Frustrating spins 3/2 and 5/2 on a triangular bipyramid

Sites 1, 2, 3 have spin s = 5/2; sites 4, 5 have spin s = 3/2. H = Σ J Sᵢ·Sⱼ over 9 bonds:
J = 4 on 1–2, 1–3
J = 1 on 1–4, 1–5
J = x on 2–3, 2–4, 2–5, 3–4, 3–5
As x rises from 0, bound the first point x* at which the ground state's total spin changes.

Bounds are rounded outwards (lower ones down, upper ones up), and the intercepts and slopes of the states' lines are rounded up. Percentages come from the printed bounds.

Write H = A + xB. For x ≤ 0, Lieb–Mattis applies to the sublattices {1} and {2,3,4,5}, of spins 5/2 and 2×5/2 + 2×3/2 = 8, so S = 11/2. Let E be the lowest energy with S = 11/2, and F that of the other 10 sectors. Certified diagonalization (<0.1 s) gives, at x = 0:
S | multiplets | energy ≥ | slope ⟨B⟩ ≤
3/2 | 52 | −57.501 | 0.251
5/2 | 66 | −60.001 | 6.251
7/2 | 68 | −62.043 | 10.959
9/2 | 61 | −64.149 | 15.744
11/2 | 48 | −66.306 | 20.580
13/2 | 33 | −48.813 | 20.193
15/2 | 20 | −27.814 | 20.106
17/2 | 10 | −3.159 | 20.286
The 3 sectors left out have energy ≥ −55.001.

Split B into solvable pieces, with S(…) summing spins:
  0.5 S(2,3)·S(4,5) ≥ −0.5×3×(5 + 1) = −9
  0.25 S(2,3,4)² ≥ 0.25×(1/2)×(3/2) = 0.1875; likewise S(2,3,5)²
Pairs in several pieces get their full J: 2×0.5 = 1 on 2–3, 2–4 (and pairs equivalent by symmetry). Subtract the squares' s(s+1) terms, 1×8.75 + 0.5×3.75 = 10.625. So B ≥ −9 + 2×0.1875 − 10.625 = −19.25. By Weyl, F ≥ −64.149 − 19.25x while E's state at x = 0 gives E ≤ −66.305 + 20.58x, so x* ≥ 2.156/39.83 ≥ 0.0541.

E and F are concave, so they lie above their chords and below their states' lines ⟨A⟩ + x⟨B⟩. The spin holds while one of E's lines is under F's chords, and has changed once one of F's lines is under E's chords. A coarse scan first finds the spin changed at x = 0.5, so start there.
x = 0.5: E ≥ −56.109 with line −66.185 + 20.154x, and F ≥ −58.35 (S = 1/2) with line −52.998 − 10.702x.
  −66.305 + 20.58x minus F's chord is −2.156 at 0 and 2.335 at 0.5, so x* ≥ 0.5×2.156/4.491 ≥ 0.24.
  −52.998 − 10.702x minus E's chord is 13.308 at 0 and −2.24 at 0.5, so x* ≤ 0.5×13.308/15.548 ≤ 0.43.
x = 0.3: E ≥ −60.162 with line −66.27 + 20.364x, and F ≥ −59.447 (S = 9/2) with line −64.125 + 15.594x.
  [0, 0.3] is safe: at worst, at 0.3, −60.160 < −59.447.
  −66.27 + 20.364x minus F's chord is −0.7138 at 0.3 and 2.262 at 0.5, so x* ≥ 0.3 + 0.2×0.7138/2.9758 ≥ 0.347.
  −52.998 − 10.702x minus E's chord is 3.9534 at 0.3 and −2.24 at 0.5, so x* ≤ 0.3 + 0.2×3.9534/6.1934 ≤ 0.428.
x = 0.4: E ≥ −58.131 with line −66.237 + 20.268x, and F ≥ −58.153 (S = 9/2) with line −62.714 + 11.407x.
  −66.237 + 20.268x minus F's chord is −0.7096 at 0.3 and 0.0232 at 0.4, so x* ≥ 0.3 + 0.1×0.7096/0.7328 ≥ 0.3968.
  −62.714 + 11.407x minus E's chord is 0.8701 at 0.3 and −0.0202 at 0.4, so x* ≤ 0.3 + 0.1×0.8701/0.8903 ≤ 0.3978.

So 0.3968 ≤ x* ≤ 0.3978. The width is 0.25% of the lower end, and Weyl's bound reached 14% of that end. Classical spins start to cant near 0.435. Further diagonalization finds a ground state with S = 9/2 at x = 0.399; S = 1/2 at x = 0.5, 1, 1.5, 2, 3 and 5; S = 3/2 at x = 10.